Ground-state phase diagram of the lattice gas on the triangular lattice

The infinite triangular lattice consists of the integer points (x, y), with metric R² = x² + xy + y². Each site has an occupation n = 0 or 1, and H = Σ V nᵢnⱼ + Σ W nᵢnⱼnₖ − Σ μ nᵢ, counting each pair once, with couplings labelled by symmetry class. W acts on every image of the straight row (0,0), (1,0), (2,0) (3 per site).

class | R² | example | pairs per site
1 | 1 | (0,0) to (1,0) | 3

Bound the ground-state energy per site, E₀, for all real V₁, W and μ.

With spatial averages θ = ⟨n⟩, P = ⟨nᵢnⱼ⟩ and T = ⟨nᵢnⱼnₖ⟩, the energy per site is E = −μθ + 3V₁P₁ + 3WT. An inequality that holds in every state of a small cluster can be averaged over all the cluster's symmetry images. That makes it a linear constraint on these moments in any configuration, periodic or not. Below, a, b, c, … are the values on a cluster's sites, in order, and brackets give the classes of their pairs.

On the pair a (0,0), b (1,0) [in class 1], L₁ = ⟨(1−a)(1−b)⟩ = 1 − 2θ + P₁ ≥ 0.
On the straight row a (0,0), b (1,0), c (2,0) [ab, bc in class 1; abc in T], ⟨ab(1−c) + bc(1−a)⟩ = 2P₁ − 2T, so L₂ = P₁ − T ≥ 0.
On the sites of L₂, L₃ = ⟨b(1−a)(1−c)⟩ = θ − 2P₁ + T ≥ 0.
On (0,0), (1,0), (0,1) [all pairs in class 1], the integer N = a+b+c has ⟨N⟩ = 3θ and ⟨N²⟩ = 3θ + 6P₁, so (N−1)(N−2) ≥ 0 gives L₄ = 1 − 3θ + 3P₁ ≥ 0.
On a (0,0), b (1,0), c (2,0), d (0,1), e (1,1), add these lines, whose means follow the arrows:
  −(a + c) − 2(b + d + e) → −8θ
  ab + ad + bc + bd + be + ce + de → 7P₁
  −abc → −T
Over 2⁵ states the least sum is −3, so L₅ = 3 − 8θ + 7P₁ − T ≥ 0.

These, with the obvious T ≥ 0, enclose a polytope with 6 vertices. As E is linear, its least value at a vertex bounds E₀ from below.

vertex | k with Lₖ = 0 | θ | P₁ | T | E
I | 1, 2, 3 | 1 | 1 | 1 | 3V₁ + 3W − μ
II | 2, 3 | 0 | 0 | 0 | 0
III | 2, 4, 5 | 1/2 | 1/6 | 1/6 | (V₁ + W − μ)/2
IV | 1, 3, 4, 5 | 2/3 | 1/3 | 0 | (3V₁ − 2μ)/3
V | 2, 4 | 1/3 | 0 | 0 | −μ/3
VI | 1, 2, 5 | 3/4 | 1/2 | 1/2 | (6V₁ + 6W − 3μ)/4

Periodic structures realize these:
I: the full lattice.
II: the empty lattice.
III: particles only where y ≡ 0 mod 2 (2-site cell).
IV: vacancies only where x − y ≡ 0 mod 3 (3-site √3×√3 cell).
V: particles only where x − y ≡ 0 mod 3 (3-site √3×√3 cell).
VI: vacancies only at (0,0), with periods (2,0), (0,2) (4-site 2×2 cell).

As all 6 are realized, the bound is always exact. A realized vertex is a ground state wherever no adjacent vertex (in brackets) is lower:
I: μ ≥ 3V₁ + 3W (II), μ ≥ 6V₁ + 9W (IV), μ ≥ 6V₁ + 6W (VI).
II: 3V₁ + 3W ≥ μ (I), 3V₁ ≥ 2μ (IV), μ ≤ 0 (V).
III: 3V₁ ≥ 3W + μ (IV), μ ≥ 3V₁ + 3W (V), 4V₁ + 4W ≥ μ (VI).
IV: 6V₁ + 9W ≥ μ (I), 2μ ≥ 3V₁ (II), 3W + μ ≥ 3V₁ (III), μ ≥ 3V₁ (V), 6V₁ + 18W ≥ μ (VI).
V: μ ≥ 0 (II), 3V₁ + 3W ≥ μ (III), 3V₁ ≥ μ (IV).
VI: 6V₁ + 6W ≥ μ (I), μ ≥ 4V₁ + 4W (III), μ ≥ 6V₁ + 18W (IV).

The last table starts from the box in which each moment has its own range, and admits the Lₖ by cluster size. It counts the region's vertices and those that a structure realizes. The searches whose results were kept took 0.04 s, with candidate clusters and inequalities already listed.

inequalities | vertices | realized | relative volume
none | 8 | 2 | 41.8
up to 2 sites | 8 | 2 | 31.4
up to 3 sites | 5 | 4 | 1.03
up to 5 sites | 6 | 6 | 1.00